Classical Heisenberg spins on the maple-leaf lattice, with J₁, J₁′, J₁″, J₂ and J₂′

The infinite maple-leaf lattice consists of the integer points (x, y) with x + 3y not divisible by 7, with metric R² = x² + xy + y². Each site has a classical unit vector S in three dimensions, and H = Σ J Sᵢ·Sⱼ, counting each pair once, with couplings labelled by symmetry class.

class | R² | example | pairs per site
1 | 1 | (1,0) to (2,0) | 1
1′ | 1 | (1,0) to (0,1) | 1
1″ | 1 | (0,1) to (1,1) | 1/2
2 | 3 | (−1,0) to (0,1) | 1
2′ | 3 | (2,0) to (0,1) | 1

Bound the ground-state energy per site, E₀, for (J₁, J₁′, J₁″, J₂, J₂′) = (−8, −8, 7, −2, 3), (20, 9, −15, 5, 5), (−5, −5, 1, −1, 2) and (5, 1, 3, 1, 2).

Decimal bounds are rounded outwards (lower ones down, upper ones up). The field that saturates the spins is rounded up, and gaps come from the printed bounds.

The Luttinger–Tisza method relaxes |S| = 1 on every site to ⟨|S|²⟩ = 1 on average. The energy is then a quadratic form in Fourier modes, so E₀ ≥ min λ(k), where λ is the lowest eigenvalue of Λ = ½ Σ J e^(ik·r), summed over the separations r from one sublattice to another. Here k·r = ux + vy, and the sublattices are those of (0,1), (0,2), (2,0), (2,1), (1,0) and (1,1). The nonzero upper entries are
Λ₁₂ = Λ₅₆ = (1/2)J₁ e^(iv) + (1/2)J₂ e^(i(−u−v))
Λ₁₃ = Λ₄₆ = (1/2)J₁′ e^(−iu) + (1/2)J₂′ e^(i(2u−v))
Λ₁₄ = Λ₃₆ = (1/2)J₁ e^(i(−u+v)) + (1/2)J₂ e^(i(u−2v))
Λ₁₅ = Λ₂₆ = (1/2)J₁′ e^(i(u−v)) + (1/2)J₂′ e^(i(−u+2v))
Λ₁₆ = (1/2)J₁″ e^(iu)
Λ₂₃ = Λ₄₅ = (1/2)J₁′ e^(iv) + (1/2)J₂′ e^(i(−u−v))
Λ₂₄ = Λ₃₅ = (1/2)J₁ e^(−iu) + (1/2)J₂ e^(i(2u−v))
Λ₂₅ = (1/2)J₁″ e^(i(−u+v))
Λ₃₄ = (1/2)J₁″ e^(iv)

Symmetric points of the zone, with some exact eigenvalues, are:
k₁ = (0°, 0°): (J₁″ − J₁ − J₁′ − J₂ − J₂′)/2 (×2), (2J₁ − 2J₁′ − J₁″ + 2J₂ − 2J₂′)/2, (J₁′ + J₂′ − J₁ − J₁″ − J₂)/2 (×2), (2J₁ + 2J₁′ + J₁″ + 2J₂ + 2J₂′)/2
k₂ = (51.4°, −25.7°)
k₃ = (85.7°, 17.1°)

For (−8, −8, 7, −2, 3), in terms of each class's mean C = ⟨Sᵢ·Sⱼ⟩, the energy per site is E = −8C₁ − 8C₁′ + (7/2)C₁″ − 2C₂ + 3C₂′ ≥ −49/2. A squared sum of the spins a, b, c, … of a cluster is never negative, and averaging it over the cluster's symmetry images constrains these means. Brackets give the classes of its pairs. Elaborate squares can do better than simple ones, but are listed only where they match the best bound from λ.
On the equilateral triangle a (1,0), b (0,1), c (1,1) [ac in class 1; ab in 1′; bc in 1″], ⟨|b + c − 2a|²⟩ = 6 − 4C₁ − 4C₁′ + 2C₁″, so L₁ = 3 − 2C₁ − 2C₁′ + C₁″ ≥ 0.
On the sites of L₁, L₂ = ⟨|b + c − a|²⟩ = 3 − 2C₁ − 2C₁′ + 2C₁″ ≥ 0.
On the triangle a (1,0), b (2,0), c (0,1) [ab in 1; ac in 1′; bc in 2′], L₃ = ⟨|b + c − a|²⟩ = 3 − 2C₁ − 2C₁′ + 2C₂′ ≥ 0. So E + 14 = (3/2)L₁ + L₂ + (3/2)L₃ + 2(1 − C₂) ≥ 0.
In floating point, λ = −23/2, −11.2172, −9.2583 at the symmetric points. The least found is −11.8810, at k = (21.8°, −19.8°). A grid of N steps along each reciprocal period misses at most B(2π/N)²/8, where B sums bounds on Λ's second derivatives in those phases. With B = 369/49, the grids N = 8, 64, 8192 (refined only where needed, in interval arithmetic) have the least λ = −11.8734, −11.8807, −11.88099, and so prove E₀ ≥ −12.46, −11.8898, −11.8810, in 0.8 s. The eigenvector there would need |S|² = (1.07, 1.21, 0.72, 0.72, 1.21, 1.07) on the sublattices.
Coplanar spins at azimuth k·r + φ on the site at r (one φ for each sublattice), with k = (10.3°, −25.1°), φ = (0°, 30.1°, 29.6°, −13.5°, −13.9°, 16.2°), all at polar angle 90° (as whenever none is given), have C = (0.74804, 0.92538, 0.48342, 0.79633, 0.49688) and E ≤ −11.7974. So −11.8810 ≤ E₀ ≤ −11.7974. Relative to the size of the upper bound, the gaps were 108% (bonds), 19% (squares) and 0.71% (Luttinger–Tisza). The lower bound used only ⟨|S|²⟩ = 1, so it holds for every mode. The uniform mode has eigenvalue −23/2, so at magnetization M, E ≥ −11.8810 + 0.381M², and a field h ≥ 0.77, which adds −hM, saturates the spins.

For (20, 9, −15, 5, 5), E = 20C₁ + 9C₁′ − (15/2)C₁″ + 5C₂ + 5C₂′ ≥ −93/2.
On (1,0), (2,0), (1,1) [all pairs in class 1], ⟨|a + b + c|²⟩ = 3 + 6C₁, so L₄ = 1 + 2C₁ ≥ 0.
On (1,−1), (−1,0), (0,1) [all pairs in class 2], ⟨|a + b + c|²⟩ = 3 + 6C₂, so L₅ = 1 + 2C₂ ≥ 0.
On (1,0), (−1,1), (0,1) [ac, bc in 1′; ab in 2], L₆ = ⟨|a + b + c|²⟩ = 3 + 4C₁′ + 2C₂ ≥ 0.
On the sites of L₃, L₇ = ⟨|a + b + c|²⟩ = 3 + 2C₁ + 2C₁′ + 2C₂′ ≥ 0. So E + 27 = (15/2)L₄ + (3/2)L₅ + L₆ + (5/2)L₇ + (15/2)(1 − C₁″) ≥ 0.
Here λ = −27, −22.0221, −19.9081 at the symmetric points. The least found is −27, at k₁.
Coplanar spins with k = (0°, 0°), φ = (0°, −120°, 120°, 120°, −120°, 0°) have C = (−1/2, −1/2, 1, −1/2, −1/2) and E = −27. So E₀ = −27. The gaps were 72% (bonds) and 0 (squares).

For (−5, −5, 1, −1, 2), E = −5C₁ − 5C₁′ + (1/2)C₁″ − C₂ + 2C₂′ ≥ −27/2.
On the sites of L₃, ⟨|2a − b − c|²⟩ = 6 − 4C₁ − 4C₁′ + 2C₂′, so L₈ = 3 − 2C₁ − 2C₁′ + C₂′ ≥ 0. So E + 17/2 = (1/2)L₁ + 2L₈ + (1 − C₂) ≥ 0.
Here λ = −17/2, −6.5909, −5.5783 at the symmetric points. The least found is −17/2, at k₁.
Collinear spins with k = (0°, 0°), φ = (0°, 0°, 0°, 0°, 0°, 0°) have C = (1, 1, 1, 1, 1) and E = −17/2. So E₀ = −17/2. The gaps were 59% (bonds) and 0 (squares).

For (5, 1, 3, 1, 2), E = 5C₁ + C₁′ + (3/2)C₁″ + C₂ + 2C₂′ ≥ −21/2.
On the rhombus a (1,0), b (2,0), c (0,1), d (1,1) [ab, ad, bd in 1; ac in 1′; cd in 1″; bc in 2′], L₉ = ⟨|a + 2b + c + d|²⟩ = 7 + 10C₁ + 2C₁′ + 2C₁″ + 4C₂′ ≥ 0.
On the sites of L₉, ⟨|a + b + c + d|²⟩ = 4 + 6C₁ + 2C₁′ + 2C₁″ + 2C₂′, so L₁₀ = 2 + 3C₁ + C₁′ + C₁″ + C₂′ ≥ 0.
On the sites of L₆, L₁₁ = ⟨|a + b − c|²⟩ = 3 − 4C₁′ + 2C₂ ≥ 0.
On (2,0), (0,1), (1,1) [ac in 1; bc in 1″; ab in 2′], L₁₂ = ⟨|a + b + c|²⟩ = 3 + 2C₁ + 2C₁″ + 2C₂′ ≥ 0. So E + 17/4 = (7/16)L₅ + (1/4)L₉ + (3/4)L₁₀ + (1/16)L₁₁ + (1/8)L₁₂ ≥ 0.
Here λ = −3, −3.9336, −3.6446 at the symmetric points. The least found is −3.9381, at k = (39.6°, −30.6°). With B = 174/49, the grids N = 8, 64, 8192 have the least λ = −3.9336, −3.9379, −3.9381, and so prove E₀ ≥ −4.21, −3.9422, −3.9382, in 0.3 s. The eigenvector there would need |S|² = (1.66, 1.12, 0.22, 0.22, 1.12, 1.66) on the sublattices.
Coplanar spins with k = (74.3°, −8.7°), φ = (0°, −161.5°, 5.7°, 158.7°, −34.1°, 164.4°) have C = (−0.382246, 0.030611, −0.205710, −0.492640, −0.580780) and E ≤ −3.8433. Noncoplanar spins, optimized in the 24-site cell with periods (6,−2), (2,4) (directions not listed), have C = (−0.44271, 0.49965, −0.18224, −0.49965, −0.72332) and E ≤ −3.9335. So −3.9382 ≤ E₀ ≤ −3.9335. The gaps were 167% (bonds), 8.0% (squares) and 0.12% (Luttinger–Tisza).